Order of two Bloch levels at k = (0, 1, 0) in a base-centred orthorhombic lattice with space group Amm2

A particle in the infinite continuum has H = −∇² + V, with

V = 0.3 C₁ + 0.3 C₂ − 0.5 C₃
C₁ = cos x
C₂ = cos y cos z
C₃ = cos x cos y sin z

The coordinates are the phases bᵢ·r of the conventional cell's reciprocal basis, so ∇² = ∂x² + 1.5∂y² + 2∂z², with energies in units of ħ²b₁²/2m. Reciprocal vectors G = (h, j, l) have integer entries with j + l even, and |G|² = h² + 1.5j² + 2l².

At Bloch vector k = (0, 1, 0), sector A is even under (x, y, z) → (−x, y, z) and (−x, −y, z). Sector B is even under (−x, y, z), and odd under (x, −y, z). Bound their lowest levels, E_A and E_B, and Δ = E_B − E_A.

Bounds are rounded outwards (lower ones down, upper ones up). Percentages, and bounds on Δ for this V, come from the printed numbers.

Term by term V ≥ −(0.3×1 + 0.3×1 + 0.5×1) = −1.1, and subdividing the cell proves V ≥ v = −0.884.

Sector A has symmetrized waves of kinetic energy 1.5, 2, 2, …, of which nine are needed.

function | kinetic energy t | mean square
f₁ = cos y | 1.5 | 1/2
f₂ = cos z | 2 | 1/2
f₃ = cos x cos y | 2.5 | 1/4
f₄ = cos x cos z | 3 | 1/4
f₅ = cos x sin z | 3 | 1/4
f₆ = cos 2y cos z | 8 | 1/4
f₇ = cos x cos 2y sin z | 9 | 1/8
f₈ = cos y cos 2z | 9.5 | 1/4
f₉ = cos x cos y sin 2z | 10.5 | 1/8

C₁f₁ = f₃
C₂f₁ = (1/2) f₂ + (1/2) f₆
C₃f₁ = (1/2) f₅ + (1/2) f₇
Vf₁ = 0.15 f₂ + 0.3 f₃ − 0.25 f₅ + 0.15 f₆ − 0.25 f₇
C₁f₂ = f₄
C₂f₂ = (1/2) f₁ + (1/2) f₈
C₃f₂ = (1/2) f₉
Vf₂ = 0.15 f₁ + 0.3 f₄ + 0.15 f₈ − 0.25 f₉

So f₁ has energy θ = 1.5, and squared couplings (after normalization) w₂ = 0.15² = 0.0225, w₃ = 0.3²/2 = 0.045, w₅ = 0.25²/2 = 0.03125, w₆ = 0.15²/2 = 0.01125 and w₇ = 0.25²/4 = 0.015625. Orthogonal to f₁ and f₂, H ≥ t + v ≥ 2 − 0.884 = 1.116. So E = 1.115 is a lower bound if the Schur complement of H − E on f₁ and f₂ is nonnegative. Each other function lowers that by at most the product of its couplings over t + v − E, which leaves 1/2 × [[a, b], [b, c]], with
a = 0.385 − 0.045/0.501 − 0.03125/1.001 − 0.01125/6.001 − 0.015625/7.001 ≥ 0.2598
c = 0.885 − 0.045/1.001 − 0.01125/7.501 − 0.015625/8.501 ≥ 0.8367
b = 0.15
As a > 0 and ac ≥ b², E_A ≥ 1.115. From above, f₁ + u f₂ has energy (1.5 + 0.3 u + 2 u²)/(1 + u²), and u = −0.28 gives E_A ≤ 1.459.

Sector B starts at t = 1.5, 2.5, 5.5, …, of which eight are needed.

function | t | mean square
g₁ = sin y | 1.5 | 1/2
g₂ = cos x sin y | 2.5 | 1/4
g₃ = cos 2x sin y | 5.5 | 1/4
g₄ = sin 2y sin z | 8 | 1/4
g₅ = sin 2y cos z | 8 | 1/4
g₆ = cos x sin 2y sin z | 9 | 1/8
g₇ = cos x sin 2y cos z | 9 | 1/8
g₈ = cos 2x sin 2y sin z | 12 | 1/8

C₁g₁ = g₂
C₂g₁ = (1/2) g₅
C₃g₁ = (1/2) g₆
Vg₁ = 0.3 g₂ + 0.15 g₅ − 0.25 g₆
C₁g₂ = (1/2) g₁ + (1/2) g₃
C₂g₂ = (1/2) g₇
C₃g₂ = (1/4) g₄ + (1/4) g₈
Vg₂ = 0.15 g₁ + 0.15 g₃ − 0.125 g₄ + 0.15 g₇ − 0.125 g₈

Here θ = 1.5, and w₂ = 0.3²/2 = 0.045, w₅ = 0.15²/2 = 0.01125 and w₆ = 0.25²/4 = 0.015625. Keeping g₁ and g₂, with E = 1.452 below 5.5 − 0.884:
a = 0.048 − 0.01125/5.664 − 0.015625/6.664 ≥ 0.0436
c = 0.524 − 0.01125/3.164 − 0.0078125/5.664 − 0.005625/6.664 − (1/256)/9.664 ≥ 0.5178
b = 0.15
As a > 0 and ac ≥ b², E_B ≥ 1.452. From above, g₁ + u g₂ has energy (1.5 + 0.3 u + 1.25 u²)/(1 + 0.5 u²), and u = −0.29 gives E_B ≤ 1.457.

So far −0.007 ≤ Δ ≤ 0.342, which leaves the order open. Now let P project on a sector's n functions of least kinetic energy, listed above or not. Ritz's upper bound ignores the rest. Schur's lower bound keeps the couplings to them, but lowers V to −0.884 among them. Aronszajn's lowers W = V + 0.884 ≥ 0 to WP(PWP)⁻¹PW, and also bounds the second level, which Temple's inequality needs.

sector | n | Ritz (upper) | Schur | Aronszajn | Temple | (upper − best lower)/splitting | time
A | 1 | 1.50 | 1.04 | 1.08 | no bound | 645% | 5 ms
A | 3 | 1.46 | 1.26 | 1.30 | 1.06 | 246% | 4 ms
A | 7 | 1.3919 | 1.3870 | 1.3871 | 1.3351 | 7.4% | 5 ms
A | 18 | 1.387644 | 1.387581 | 1.387582 | 1.386446 | 0.095% | 5 ms
A | 40 | 1.38758677 | 1.38758635 | 1.38758636 | 1.38757054 | 0.00063% | 8 ms
B | 1 | 1.50 | 1.33 | 1.35 | 1.26 | 230% | 4 ms
B | 3 | 1.4567 | 1.4522 | 1.4522 | 1.4311 | 6.9% | 4 ms
B | 7 | 1.452777 | 1.452730 | 1.452730 | 1.452363 | 0.072% | 5 ms
B | 17 | 1.45273504 | 1.45273428 | 1.45273429 | 1.45272278 | 0.0012% | 5 ms

Hence 0.06514752 ≤ Δ ≤ 0.06514868, and A is lower. Among all the levels at this k (uncertified), E_A is band 1 and E_B is band 2.

First-order perturbation theory gives Δ = 0, missing the splitting. Second order gives 1.5 − 0.0225/0.5 − 0.045/1 − 0.03125/1.5 − 0.01125/6.5 − 0.015625/7.5 ≈ 1.3854 for A, which is provably too low, by about 3.4% of |Δ|. For B it gives 1.5 − 0.045/1 − 0.01125/6.5 − 0.015625/7.5 ≈ 1.4512, which is provably too low, by about 2.4% of |Δ|.

By Hellmann–Feynman, ⟨C⟩ is a level's slope in that term's amplitude. Every term has mean 0 in f₁ and g₁. The means in the converged states are uncertified, and the last column is proved.

term | mean in state A | in state B | Δ without the term
C₁ | −0.31 | −0.28 | [0.0601, 0.0602]
C₂ | −0.25 | −0.01 | [0.0264, 0.0265]
C₃ | 0.10 | 0.01 | [0.0415, 0.0416]